Size consistency of a 2-RDM bound: one C–N σ bond and one lone pair of azetidine with its N–C4 bond stretched to 2.10 Å, far from 4 electrons in 4 orbitals of N-methylformamide with its N–C3 bond stretched to 3.20 Å

A. Azetidine (C₃H₇N, SMILES C1CNC1, with its heavy atoms numbered from the left), with its N–C4 bond stretched from 1.47 to 2.10 Å. We keep 4 electrons in 3 delocalized RHF/6-31G orbitals, named by their main parts, and freeze the other 28. Filled in the mean field: 1 = sp(N) + σ(N–C4), 2 = sp(N) − σ(N–C4). Empty: 3 = σ*(N–C4).

B. N-methylformamide (C₂H₅NO, SMILES CNC=O, with its heavy atoms numbered from the left), with its N–C3 bond stretched from 1.34 to 3.20 Å. Bond lengths in Å: C3–O 1.20. We keep 4 electrons in 4 localized RHF/6-31G orbitals, and freeze the other 28. Filled in the mean field: 4 = σ(C3–O), 5 = π(C3–O). Empty: 6 = σ*(N–C3–O), 7 = σ*(C3–O).

H = Σ h_pq E_pq + ½ Σ (pq|rs)(E_pq E_rs − δ_qr E_ps), where E_pq = a_p†a_q + b_p†b_q, and a and b annihilate up and down electrons. Our bounds are for this finite model, defined by these rounded integrals, with h_pq = h_qp, (pq|rs) = (qp|rs) = (rs|pq) and all others zero. All energies are in millihartree.
h11 = −2175, h22 = −1770, h33 = −1400, h44 = −3490, h55 = −2488, h66 = −1465, h77 = −1733, h12 = −83, h13 = −207, h23 = 323, h45 = 20, h46 = −63, h47 = 322, h56 = −328, h57 = −42, h67 = 89
(11|11) = 699, (11|22) = 499, (11|33) = 442, (22|22) = 487, (22|33) = 454, (33|33) = 520, (44|44) = 904, (44|55) = 646, (44|66) = 431, (44|77) = 750, (55|55) = 653, (55|66) = 385, (55|77) = 571, (66|66) = 434, (66|77) = 424, (77|77) = 684
(12|12) = 82, (13|13) = 59, (23|23) = 145, (45|45) = 74, (46|46) = 20, (47|47) = 170, (56|56) = 104, (57|57) = 30, (67|67) = 30
(11|12) = 62, (11|13) = 100, (11|23) = −130, (22|12) = 21, (22|13) = 26, (22|23) = −73, (33|12) = −37, (33|13) = 14, (33|23) = 17, (44|45) = −5, (44|46) = 24, (44|47) = −98, (44|56) = 93, (44|57) = 20, (44|67) = −38, (55|45) = −15, (55|46) = 13, (55|47) = −124, (55|56) = 147, (55|57) = 17, (55|67) = −31, (66|45) = 18, (66|46) = −8, (66|47) = 13, (66|56) = −21, (66|57) = 5, (66|67) = −11, (77|45) = −4, (77|46) = 16, (77|47) = −53, (77|56) = 64, (77|57) = 11, (77|67) = −23
(12|13) = −9, (12|23) = −56, (13|23) = −52, (45|46) = 5, (45|47) = 14, (45|56) = −13, (45|57) = −23, (45|67) = −33, (46|47) = −20, (46|56) = 17, (46|57) = −19, (46|67) = 3, (47|56) = −95, (47|57) = −5, (47|67) = 18, (56|67) = −12, (57|67) = 2

A and B are so far apart that they don't interact, but we treat them as one system, so N = 8. Does the error of a lower bound add over the two, and how cheaply can we bound the energy E of the lowest singlet to within 0.15, using no density matrix that covers a whole molecule? The variational 2-RDM (two-electron reduced density matrix) lower bound, or bootstrap, is a semidefinite program. Its unknowns are the one- and two-body moments (expectation values), and it minimizes ⟨H⟩ under conditions that the true state meets. The moments that it finds, the minimizer, need not be those of any state. They can be taken real, and averaged over spin rotations, the changes of orbitals' signs that leave H unchanged and a common phase of A's orbitals. We start with the sum rules ⟨N⟩ = 8, ⟨E_pq N⟩ = 8⟨E_pq⟩ and ⟨S²⟩ = 0, and with ⟨O†O⟩ ≥ 0 for every O that removes two electrons (the P condition), adds two (Q) or moves one (G). At each step we try further conditions, going on to larger ones, up to a limit, if none gains much. We shortlist them by their results, and from that list keep the cheapest that meets the target, or else the cheapest that gains at least half as much as the best.

For orbital 1, say, n1 = E11, m1 = 2 − n1, S1 is its spin, and z1, s1 and d1 project on zero, single and double occupation. A configuration lists the number of electrons in each orbital. The upper bound comes from a trial state, here the lowest singlet eigenvector, at −12915.394. Its main configurations, with their weights rounded down, are 2202200 90.5%, 2022200 5.4%, 1122200 1.0%, 2202020 1.0%, 2201111 0.54%, 2202110 0.44%. Numbers are computed in floating point unless they are called proved. Proved bounds are rounded outwards. Unproved energies and gains can be off by 1 in their last digit, as we round them so that they add up. Working uses the printed numbers, an expectation value given without working uses the unrounded moments, and a 0 may be a small number rounded.

The best way to share the electrons is A with 4 electrons and spin 0, at −4918.064, and B with 4 electrons and spin 0, at −7997.330. On each alone, P, Q and G leave gaps of 0.000 and 0.625, which add up to 0.625. H has no terms that link A and B, so equally good minimizers can differ in the moments that do, and a difference or violation there may cost no energy.

Step 1. P, Q and G give −12916.411, which leaves a gap of 1.017. We show a few of the moments, rounded, in units of 10⁻⁴. We mostly pick ones that differ a lot from the trial state's, or that a test below depends on.
moment | meaning | trial state | minimizer
d7 | σ*(C3–O) of B doubly occupied | 28 | 33
m2m5 | holes in orbital 2 times holes in π(C3–O) of B | 42 | 325
m2n6 | holes in orbital 2 times electrons in σ*(N–C3–O) of B | 42 | 326
m4n7 | holes in σ(C3–O) of B times electrons in σ*(C3–O) of B | 167 | 182
m5n7 | holes in π(C3–O) of B times electrons in σ*(C3–O) of B | 74 | 107
S6·S7 | spin correlation of σ*(N–C3–O) of B and σ*(C3–O) of B | −18 | −27
E64E75 | electrons from σ(C3–O) of B to σ*(N–C3–O) of B and from π(C3–O) of B to σ*(C3–O) of B | −322 | −204
Against the trial state, the minimizer changes the terms of H that move no electrons by +1.90. Among the others, it saves most on moving two electrons from σ(C3–O) of B and π(C3–O) of B to σ*(N–C3–O) of B and σ*(C3–O) of B (−1.00), then a pair from σ(C3–O) of B to σ*(C3–O) of B (−0.73), then an electron from π(C3–O) of B to σ*(N–C3–O) of B (−0.48).
With K = n3 + n6 + n7 electrons excited, ⟨K(K − 1)⟩/⟨K⟩ would be 1 for double excitations alone. It is 1.03 in the trial state and 1.53 in the minimizer, whose excitations come in larger bunches.

From the trial state to the minimizer, A's mean number of electrons goes 4.0000 → 3.9982, its variance 0.0000 → 0.0002 and its squared spin 0.0000 → 0.0013. A's energy changes by +0.256, and B's by −1.273.

To find the numbered tests, we scan thousands of simple inequalities at the minimizer, and pick a few that it breaks, favouring short ones with a large estimated gain. For contrast, we sometimes add one that it meets.

(1) An odd number of electrons in σ(C3–O) of B, π(C3–O) of B and σ*(C3–O) of B leaves a net spin. With Y = m4 + m5 − n7 − 1 and T = S4 + S5 + S7, Y + 2Tz is odd, so its square is at least 1, and averaging over rotations gives 3Y² + 4T² ≥ 3.
⟨Y²⟩ = ⟨1 − m4 − m5 + 3 n7 + 2 z4 + 2 z5 + 2 d7 + 2 m4m5 − 2 m4n7 − 2 m5n7⟩ = 10000 − 123 − 360 + 3(123) + 2(29) + 2(124) + 2(33) + 2(82) − 2(182) − 2(107) = 9844
⟨T²⟩ = ⟨¾ s4 + ¾ s5 + ¾ s7 + 2 S4·S5 + 2 S4·S7 + 2 S5·S7⟩ = ¾(65) + ¾(113) + ¾(58) + 2(−25) + 2(−39) + 2(16) = 81
⟨3Y² + 4T² − 3⟩ = 3(9844) + 4(81) − 30000 = −144, which is impossible. The trial state gives 0.

(2) The spin of σ*(C3–O) of B can't pair fully with σ(C3–O) of B and σ*(N–C3–O) of B at once. They have spin j ≤ 1, and its product with a spin ½ is at least −(j + 1)/2. So S7·(S4 + S6) ≥ −s7.
⟨s7 + S4·S7 + S6·S7⟩ = 58 + (−39) + (−27) = −8, which is impossible. The trial state gives 4.2.

Erdahl's T1 condition is ⟨O†O + OO†⟩ ≥ 0 for any sum O of products of three annihilators. The three-body terms cancel. T2 is like T1, but for products of a creator followed by two annihilators. Braces limit O to some orbitals. Three sets in braces give the orbitals for each of O's three factors. Doublet or quartet limits O to that spin. We can ask that a few orbitals have a positive reduced density matrix, with only the electron numbers and spins that the other orbitals can complete. Its higher moments are new unknowns, shared with any other condition on those orbitals. The Brillouin conditions are ⟨[H, E_pq]⟩ = 0, which holds in any eigenstate.
A condition's cost is its number of Lagrange multipliers: one for an equation or inequality, and r(r + 1)/2 for each spin block with r rows, which makes 3724 for P, Q and G. Its least eigenvalue is that of its matrix at the current minimizer, in the moments' units, with a row for each distinct product of operators. Its gain is the rise in the bound when we add it and solve again. A density matrix has a row for each allowed state. Higher moments are chosen to make the least eigenvalue as large as possible, even where kept conditions share them.
We usually include T1 or T2 on one whole molecule, drawn at random. To search for good orbitals for another condition, we estimate the gains of many choices, solve with up to three of the most promising, and list the best. Other candidates may just take the orbitals of a numbered test. In all we solve with 16 conditions, and list 11.
condition | cost | least eigenvalue | gain
(1) alone | 1 | – | 0.180
Brillouin conditions | 21 | – | 0.000
(1) for every choice of orbitals | 35 | – | 0.320
quartet T1 on {1,4,5,6,7} | 55 | −6.2 | 0.328
(2) for every choice of orbitals | 105 | – | 0.065
density matrix of {4,6,7} | 105 | −0.78 | 0.384
T1 on {4,7}{5,7}{4,5,6} | 130 | −12 | 0.696
doublet T2 on {4,7}†{5,6,7}{5,6,7} | 171 | −14 | 0.220
quartet T2 on {4,5,6,7} | 300 | −14 | 0.750
T2 on {4,6,7} | 423 | −12 | 0.252
T2 on {4,5,6,7} | 2380 | −21 | 0.829
Nothing comes from the Brillouin conditions, since P, Q and G are the same in any orbitals, so that no rotation of the minimizer can lower its energy. We keep T1 on {4,7}{5,7}{4,5,6}, and the gap falls to 0.321.

Step 2. The unit is now 10⁻⁵.
moment | meaning | trial state | minimizer
m1n3 | holes in orbital 1 times electrons in σ*(N–C4) of A | 2892 | 2929
m2n3 | holes in orbital 2 times electrons in σ*(N–C4) of A | 24627 | 24654
n3m5 | electrons in σ*(N–C4) of A times holes in π(C3–O) of B | 470 | 2966
n3n6 | electrons in σ*(N–C4) of A times electrons in σ*(N–C3–O) of B | 468 | 2930
E74² | a pair from σ(C3–O) of B to σ*(C3–O) of B | −10102 | −10344
⟨K(K − 1)⟩/⟨K⟩ is 1.41, against 1.03 in the trial state.

A's mean number of electrons goes 4.0000 → 3.9992, its variance 0.0000 → 0.0001 and its squared spin 0.0000 → 0.0003. A's energy changes by +0.083, and B's by −0.404.

(3) An odd number of electrons in molecule A leaves a net spin. With Y = m1 + m2 − n3 − 1 and T = S1 + S2 + S3, Y + 2Tz is odd, so 3Y² + 4T² ≥ 3.
⟨Y²⟩ = ⟨1 − m1 − m2 + 3 n3 + 2 z1 + 2 z2 + 2 d3 + 2 m1m2 − 2 m1n3 − 2 m2n3⟩ = 100000 − 1473 − 12553 + 3(13946) + 2(219) + 2(5562) + 2(6779) + 2(1041) − 2(2929) − 2(24654) = 99848
⟨T²⟩ = ⟨¾ s1 + ¾ s2 + ¾ s3 + 2 S1·S2 + 2 S1·S3 + 2 S2·S3⟩ = ¾(1035) + ¾(1429) + ¾(388) + 2(−769) + 2(0) + 2(−285) = 31
⟨3Y² + 4T² − 3⟩ = 3(99848) + 4(31) − 300000 = −332, which is impossible. The trial state gives 0.

(4) X = m1 + m2 − n3, or 4 less the electrons in molecule A, takes integer values, so X² ≥ X.
⟨X⟩ = ⟨m1 + m2 − n3⟩ = 1473 + 12553 − 13946 = 80
⟨X²⟩ = ⟨m1 + m2 + n3 + 2 z1 + 2 z2 + 2 d3 + 2 m1m2 − 2 m1n3 − 2 m2n3⟩ = 1473 + 12553 + 13946 + 2(219) + 2(5562) + 2(6779) + 2(1041) − 2(2929) − 2(24654) = 8
⟨½X(X − 1)⟩ = ½(8) − ½(80) = −36, which is impossible. The trial state gives 0.

We solve with 18 conditions, and list 10.
condition | cost | least eigenvalue | gain
(4) alone | 1 | – | 0.077
(3) alone | 1 | – | 0.035
(4) for every choice of orbitals | 35 | – | 0.077
(3) for every choice of orbitals | 35 | – | 0.035
T1 on {1,2,3} | 37 | −20 | 0.083
T2 on {2,3} | 39 | −2.9 | 0.001
quartet T1 on {1,2,3,4,5} | 55 | −14 | 0.035
quartet T2 on {4,5,6,7} | 300 | −22 | 0.101
doublet T2 on {4,5,7}†{5,6}{4,5,6,7} | 666 | −28 | 0.071
T2 on {4,5,6,7} | 2380 | −36 | 0.154
We keep (4) alone, and the gap falls to 0.244.

Step 3. The unit is now 10⁻⁶.
moment | meaning | trial state | minimizer
d3 | σ*(N–C4) of A doubly occupied | 67841 | 67751
m1n3 | holes in orbital 1 times electrons in σ*(N–C4) of A | 28920 | 29003
n3m5 | electrons in σ*(N–C4) of A times holes in π(C3–O) of B | 4695 | 29155
n3n6 | electrons in σ*(N–C4) of A times electrons in σ*(N–C3–O) of B | 4684 | 29094
E74² | a pair from σ(C3–O) of B to σ*(C3–O) of B | −101025 | −103199
⟨K(K − 1)⟩/⟨K⟩ is 1.40, against 1.03 in the trial state.

A's mean number of electrons goes 4.0000 → 3.9999, its variance 0.0000 → 0.0001 and its squared spin 0.0000 → 0.0002. A's energy changes by +0.0155, and B's by −0.2594.

(5) An odd number of electrons in orbitals 1 and 2 leaves a net spin. With Y = m1 + m2 − 2 n3 + 1 and T = S1 + S2, Y + 2Tz is odd, so 3Y² + 4T² ≥ 3.
⟨Y²⟩ = ⟨1 + 3 m1 + 3 m2 + 2 z1 + 2 z2 + 8 d3 + 2 m1m2 − 4 m1n3 − 4 m2n3⟩ = 1000000 + 3(14528) + 3(125100) + 2(2065) + 2(55453) + 8(67751) + 2(10421) − 4(29003) − 4(246242) = 995790
⟨T²⟩ = ⟨¾ s1 + ¾ s2 + 2 S1·S2⟩ = ¾(10397) + ¾(14195) + 2(−7754) = 2936
⟨3Y² + 4T² − 3⟩ = 3(995790) + 4(2936) − 3000000 = −886, which is impossible. The trial state gives 0.

(6) W = 8 S4·S7 + 5 S6·S7 vanishes unless σ*(C3–O) of B has an unpaired electron. If only orbital 4 has one too, W ≥ −6, and if only 6 has, W ≥ −15/4. If both have, W is 13/4 in the quartet and −27/4 or ¼ in the doublets. So W ≥ −(27/4) s7.
⟨(27/4) s7 + 8 S4·S7 + 5 S6·S7⟩ = (27/4)(6196) + 8(−4072) + 5(−1812) = 187, so it holds. The trial state gives 928.

A triangle inequality says that the probabilities of an occupation pattern on three spin orbitals and of its opposite have a nonnegative sum.
We solve with 15 conditions, and list 11.
condition | cost | least eigenvalue | gain
(5) alone | 1 | – | 0.001
(6) alone | 1 | – | 0.000
Brillouin conditions | 21 | – | 0.000
T2 on {1,2} | 39 | 28 | 0.000
doublet T2 on {5,6,7}†{4}{5,6,7} | 171 | −39 | 0.008
T1 on {5,6}{4,5,7}{4,6,7} | 181 | −201 | 0.052
quartet T2 on {4,5,6,7} | 300 | −196 | 0.057
T2 on {1,2,3} | 423 | −87 | 0.013
quartet T1 | 630 | 0 | 0.000
all triangle inequalities | 728 | 0.32 | 0.000
T2 on {4,5,6,7} | 2380 | −323 | 0.156
We keep T2 on {4,5,6,7}, and the gap falls to 0.088.

In place of our additions, the density matrices of {1,2,3} and {4,5,6,7} would treat each molecule exactly, cost 1007 and leave 0.000. Since H conserves A's number of electrons, we could also fix it with further sum rules, and take the least of the bounds for all possible numbers. For those nearest the trial state's, P, Q and G alone then give −12481.277 for 3, −12916.188 for 4 and −12084.657 for 5.

T2′ extends T2 by letting each of its two squares add its own single annihilators, on any of the same orbitals, to O.
Our three additions cost 2511, and meet the target. Leaving out each addition in turn would lose 0.025, 0.079 and 0.156. So T1 on {4,7}{5,7}{4,5,6}, the costliest that the target can spare, could now be dropped, which would save 130 and leave a gap of 0.113. For comparison, P, Q and G would leave 0.187 with all of T1 at a cost of 6958, or 0.000 with all of T2′ at a cost of 74781.

For the conditions that we kept, the Lagrange multipliers write H as a constant plus terms with nonnegative expectation values (a sum-of-squares certificate, too long to print). Rounding them and the trial state, checking in exact arithmetic and rounding the result outwards proves −12915.483 ≤ E ≤ −12915.393.
Evaluating the certificate in the trial state shows where the remaining gap is, rounded so as to add up: 0.020 in Q, 0.063 in G and 0.005 in T2 on {4,5,6,7}. The other conditions have under 0.001 each.